Bounds at every coupling for a quadratic-plus-quartic potential in two dimensions

A particle in two dimensions has H = −∇² + V with V = 2r² + gr⁴ (ħ²/2m = 1). E₀ is its lowest energy with angular momentum ℓ = 1. Enclose E₀ for every g > 0 between two values of a single function.

Bounds are rounded outwards (lower ones down, upper ones up). Percentage gaps come from the rounded numbers as printed.

Writing ψ = re^(iθ)f(r) makes f a radial function in 4 dimensions, with ∇²f = f″ + 3f′/r and weight r³.

With s = √⟨r²⟩, the uncertainty principle puts the kinetic energy at or above 4/s², and ⟨r⁴⟩ ≥ s⁴. So E₀ ≥ ε(g), the minimum of Φ(s) = gs⁴ + 2s² + 4/s². Setting Φ′ = 0 gives
  g = 2/s⁶ − 1/s² and ε = s² + 6/s²
which is the global minimum, as Φ(t) − ε = (t² − s²)²[4/s⁴ + gt²]/t².

The state f = e^(−ar²/2) with a = 2/s² saturates the first inequality, but has ⟨r⁴⟩ = 6/a² = 3s⁴/2. So ε(g) ≤ E₀ ≤ ε(3g/2), and as g → ∞ the ratio of the bounds tends to (3/2)^(1/3) ≈ 1.14. At g = 1/10, 1 and 10, Φ is least near s = 1.153, 1.000 and 0.7438, and at 3/2 times those couplings near 1.138, 0.9578 and 0.6997.

At three couplings, the last bounds on E₀ and their gap as a share of the kinetic energy are
g | lower | upper | numerical (uncertified) | kinetic energy (uncertified) | gap
1/10 | 5.844 | 5.931 | 5.929 | 3.09 | 2.8%
1 | 7.00 | 7.46 | 7.43 | 4.34 | 11%
10 | 11.39 | 12.75 | 12.64 | 8.10 | 17%